A Delsarte–Yudin test of the axes through an extended cyclic code of length 22 and dimension 12 over GF(2) as a ground state of exp(−r²) on ℝP²¹

N = 2048 undirected axes in ℝ²² act as classical particles. Two at an angle θ have the distance r = sin θ. The energy E sums exp(−r²) over all 2096128 pairs, and E₀ is its minimum. The candidate is the axes through the sequences of length 21 over GF(2) that obey the linear recurrence with characteristic polynomial z¹² + z¹¹ + z¹⁰ + z⁹ + z⁵ + z³ + z + 1, each followed by its sum, with each symbol replaced by ±1 and the whole vector normalized.

Bounds are rounded outwards (lower ones down, upper ones up). Unlike other decimals, differences from a bound (also as percentages) use its printed value.

Words that differ in w places have the inner product 1 − (1/11)w. The code is linear, and listing it gives each word's partners as 189 at w = 6, 570 at w = 8, 1288 at w = 10, 1288 at w = 12, 570 at w = 14, 189 at w = 16, 1 at w = 22. Opposite points share an axis, so the counts at ± each inner product are added and halved.

With t = cos²θ, a pair has f(t) = exp(t − 1). The zonal polynomials of ℝP²¹ are P₁ = (22t − 1)/21, P₂ = (208t² − 48t + 1)/161, P₃ = (1456t³ − 728t² + 78t − 1)/805, P₄ = (8704t⁴ − 7168t³ + 1680t² − 112t + 1)/3105, P₅ = (330752t⁵ − 391680t⁴ + 152320t³ − 22400t² + 1050t − 7)/70035, … Decimals are calculated from unrounded values, and then rounded.
t | partners n | f | P₁ | P₂ | P₃ | P₄ | P₅
1/121 | 1288 | 0.37093237 | −3/77 | 9041/2357201 | −0.00050220 | 5.9620×10⁻⁵ | 3.3112×10⁻⁶
9/121 | 570 | 0.39628571 | 1/33 | −2969/336743 | 0.0017058 | −0.00023168 | −1.9737×10⁻⁵
25/121 | 189 | 0.45230958 | 13/77 | −559/2357201 | −0.0038753 | 0.00071372 | 0.00011345
So E/N = ½ Σ n f = 394.56513. The candidate's structure factors S_k = 1 + Σ n P_k are S₁ = 0, S₂ = 26624/30613, S₃ = 0.59306, S₄ = 1.0796, S₅ = 1.0145, so it's a 1-design. Any configuration's S_k are sums of squares, and for h = Σ c_k P_k,
2E/N = 2048c₀ − h(1) + Σ n (f − h) + Σ_(k≥1) c_k S_k.
A bound needs h ≤ f and c₁, c₂, … ≥ 0.

Interpolating f at its own 1/121, 1/121, 9/121, 9/121, 25/121, 25/121 gives Newton coefficients 0.37093237, 0.37093237, 0.18962206, 0.063906904, 0.01651917, 0.0033776129, and h = 0.38571779 + 0.39559581 P₁ + 0.16894456 P₂ + 0.041813041 P₃ + 0.0068716808 P₄ + 0.00071519181 P₅. It proves E₀/N ≥ 394.4751, and misses the candidate by (c₂S₂ + c₃S₃ + c₄S₄ + c₅S₅)/2 ≈ 0.090.

In an ideal 3-design, the 2047 partners would have Σt = 1013/11, Σt² = 117/11, Σt³ = 177/143. Gauss quadrature puts them at the roots of 46670t² − 5457t + 3, that is at 0.0006, 0.1164, with weights 1261.66, 785.34. Let h touch f nearby. The divided differences of f at 1/1000, 1/1000, 113/971, 113/971 are
order 0: 0.3682475, 0.3682475, 0.41328199, 0.41328199
order 1: 0.3682475, 0.39033186, 0.41328199
order 2: 0.19141389, 0.19891797
order 3: 0.065040881
Newton's products expand as
t − 1/1000 = 489/11000 + (21/22) P₁
(t − 1/1000)² = 61511/11000000 + (31227/143000) P₁ + (161/208) P₂
(t − 1/1000)²(t − 113/971) = 0.00043058146 + 0.033151038 P₁ + 0.29539253 P₂ + (115/208) P₃
So h = 0.38571615 + 0.39546433 P₁ + 0.1673743 P₂ + 0.035960103 P₃. The slack f − h = (t − 1/1000)²(t − 113/971)² f⁽⁴⁾(ξ)/24 is nonnegative, like every derivative of f. Hence E₀/N ≥ (2048c₀ − h(1))/2 ≈ (2048 × 0.38571615 − 0.98451488)/2, and
394.4810 ≤ E₀/N ≤ 394.5652.

These bounds differ by 0.0842, which is 39% of the 0.217 saved over random positions. Of the slack, under 0.1% comes from t = 1/121, 0.1% from t = 9/121, 0.6% from t = 25/121, 86.6% from S₂ and 12.7% from S₃.

Lower degrees give 393.85 (degree 1, contacts at 0.045) and 394.480 (degree 2, contacts at 0, 0.115).